Gap of a valence-bond solid of spins 5/2 and 2

An infinite chain repeats the sites A, B, C, of spins 5/2, 2, 5/2. H = Σhᵢ has P(7/2) + 2P(9/2) on AB, P(7/2) + 2P(9/2) on BC and P(3) + 2P(4) + 3P(5) on CA, where P(J) projects two neighbours on total spin J. Bound the bulk gap Δ.

All bounds are rounded outwards (lower ones down, upper ones up). The percentage width comes from the printed bounds, as does the percentage after “at least”, which is rounded down.

The ground state Ω has n = 2, 2, 3 spin-½ singlets on AB, BC, CA, which caps J at 5/2, 5/2, 2, and is unique by the AKLT argument. With x = Sᵢ·Sᵢ₊₁:
AB, BC: J = 1/2, 3/2, 5/2, 7/2, 9/2 has x = −7, −11/2, −3, 1/2, 5, so h = −(x + 7)(2x + 11)(x + 3)(22x − 155)/45360
CA: J = 0, 1, 2, 3, 4, 5 has x = −35/4, −31/4, −23/4, −11/4, 5/4, 25/4, so h = (4x + 35)(4x + 31)(4x + 23)(8x² − 78x + 229)/2903040

Upper bounds. The single mode ΣuᵢSᵢᶻΩ is orthogonal to Ω. Sᵢᶻ raises a bond's total spin J by at most 1, so the bond costs K|uᵢ − uᵢ₊₁|², with K the product of the top J's probability, the mean squared matrix element and the first penalty. Correlations are ⟨SᵢᶻSⱼᶻ⟩ = (Sᵢ+1)(Sⱼ+1)/3 times −n/(n+2) for each bond between.
bond | J: probability | squared element | K | −n/(n+2)
AB | 1/2: 3/10, 3/2: 21/50, 5/2: 7/25 | 5/2 → 7/2: 6/7 | 6/25 | −1/2
BC | 1/2: 3/10, 3/2: 21/50, 5/2: 7/25 | 5/2 → 7/2: 6/7 | 6/25 | −1/2
CA | 0: 2/9, 1: 7/15, 2: 14/45 | 2 → 3: 27/20 | 21/50 | −3/5
For uᵢ = (−1)ⁱ a cell has energy 18/5 and squared norm 563/17, so Δ ≤ 306/2815. Multiplying uᵢ by 2, 3, 2 on A, B, C changes these to 468/25 and 2960/17, so Δ ≤ 0.108. Optimizing a plane wave that alters Ω's matrix-product tensors on 1, 2, 3 sites (23, 117, 602 parameters, 2 s) gives Δ ≤ 0.108, 0.0803, 0.0781 at a phase per cell of π. On 2 sites, waves with Sᶻ = 0, 1, 2 give 0.0803, 0.0803, 0.223.

On three sites the penalized spins of the two bonds overlap by 6j symbols. The lowest sectors of h₁ + h₂ with several states in which both bonds can be penalized:
sites | total spin | bond spins | overlaps | least nonzero level
ABC | 2 | 7/2,9/2 × 7/2,9/2 | [[17/45,2√5/63], [2√5/63,1/126]] | (2205E² − 5747E + 2700)(2205E² − 7483E + 6102) = 0, E = 0.6149
ABC | 3 | 7/2,9/2 × 7/2,9/2 | [[38/63,4√11/63], [4√11/63,5/126]] | (441E² − 1022E + 297)(441E² − 1624E + 1431) = 0, E = (73 − 4√166)/63
ABC | 4 | 7/2,9/2 × 7/2,9/2 | [[2/3,4√5/21], [4√5/21,5/42]] | (7E − 9)(21E − 55)(147E² − 308E + 33) = 0, E = (22 − √385)/21
ABC | 5 | 7/2,9/2 × 7/2,9/2 | [[23/63,2√455/63], [2√455/63,5/18]] | (63E − 131)(63E² − 247E + 162) = 0, E = 0.8327
BCA | 1 | 7/2 × 3 | [[√70/35]] | 35E² − 70E + 33 = 0, E = (35 − √70)/35
BCA | 2 | 7/2,9/2 × 3,4 | [[22√7/105,8√5/105], [√35/42,1/42]] | 0.4139
BCA | 3 | 7/2,9/2 × 3,4,5 | [[29√210/630,13√2/42,√33/63], [√2310/126,√22/42,√3/126]] | 0.1236
BCA | 4 | 7/2,9/2 × 3,4,5 | [[√154/42,3√10/14,√35/21], [√770/42,3√2/14,√7/42]] | 12348E⁴ − 111132E³ + 351820E² − 450926E + 185295 = 0, E = 0.7734
CAB has the same least levels as BCA.
Over all sectors, listed or not, the nonzero levels are at least 0.1132 on ABC; 0.1236 on BCA and CAB. As H² ≥ Σ(hᵢ + hᵢ₊₁)² − Σhᵢ², and h² is at most its largest weight times h, H² ≥ γH holds with γ, set by CA, equal to 0.1236 + 0.1236 − 3, which is not positive.

Lower bounds. Let εₘ be the least nonzero level of m consecutive terms with open ends. Terms more than 1 apart commute, so their products are ≥ 0, and ‖h‖ ≤ 3. Squaring the block and adding its translates, as Knabe did, then gives Δ ≥ (mεₘ − 3)/(m − 1), which no length below makes positive. More flexibly, a semidefinite program makes Σᵢⱼhᵢhⱼ/(m − |i − j|) − γΣhᵢ/m + Y⊗1 − 1⊗Y ≥ 0 on the block, where Y acts on the excited states of m − 1 terms, within each total spin. Over all translates Y cancels and only distant products are missing, so H² ≥ γH and Δ ≥ γ.
m | largest matrix | εₘ ≥ | its total spin and sites | unknowns in Y | γ | seconds
2 | 5 | 0.1132 | 4, ABC | 7 | fails (≈ −0.91) | 0.06
3 | 22 | 0.1080 | 3/2, ABCA | 139 | fails (≈ −0.064) | 0.4
4 | 105 | 0.0979 | 7/2, ABCAB | 2958 | 0.0677 | 9
5 | 470 | 0.0990 | 1, ABCABC | – | not run | 2

What mattered at m = 4. Each version of that inequality is limited by a worst block state (uncertified), whose products at distance 0, 1, … add up to about the best γ, in units of its energy. With Y = 0 it has 17, 33, 33, 17% of its energy on successive terms (averaged over degenerate states), whereas Y forces equal shares, on average over where the block starts.
version | % of its energy in the leading parts of h | products by distance | γ
Y = 0 | CA(3): 31, AB(7/2): 30, BC(7/2): 30, CA(4): 4, the rest: 5 | 1.088, −1.433, 0.190, 0.003 | none
no products beyond distance 1 | AB(7/2): 28, BC(7/2): 28, CA(3): 28, CA(4): 6, the rest: 10 | 1.159, −1.458 | none
full | CA(3): 31.8, AB(7/2): 30.6, BC(7/2): 30.6, CA(4): 2.8, the rest: 4.2 | 1.0710, −1.1912, 0.1842, 0.0037 | 0.0677

So 0.0677 ≤ Δ ≤ 0.0781, a width of 13% of the upper bound. The bound from the best explicit u above is too high by at least 38%.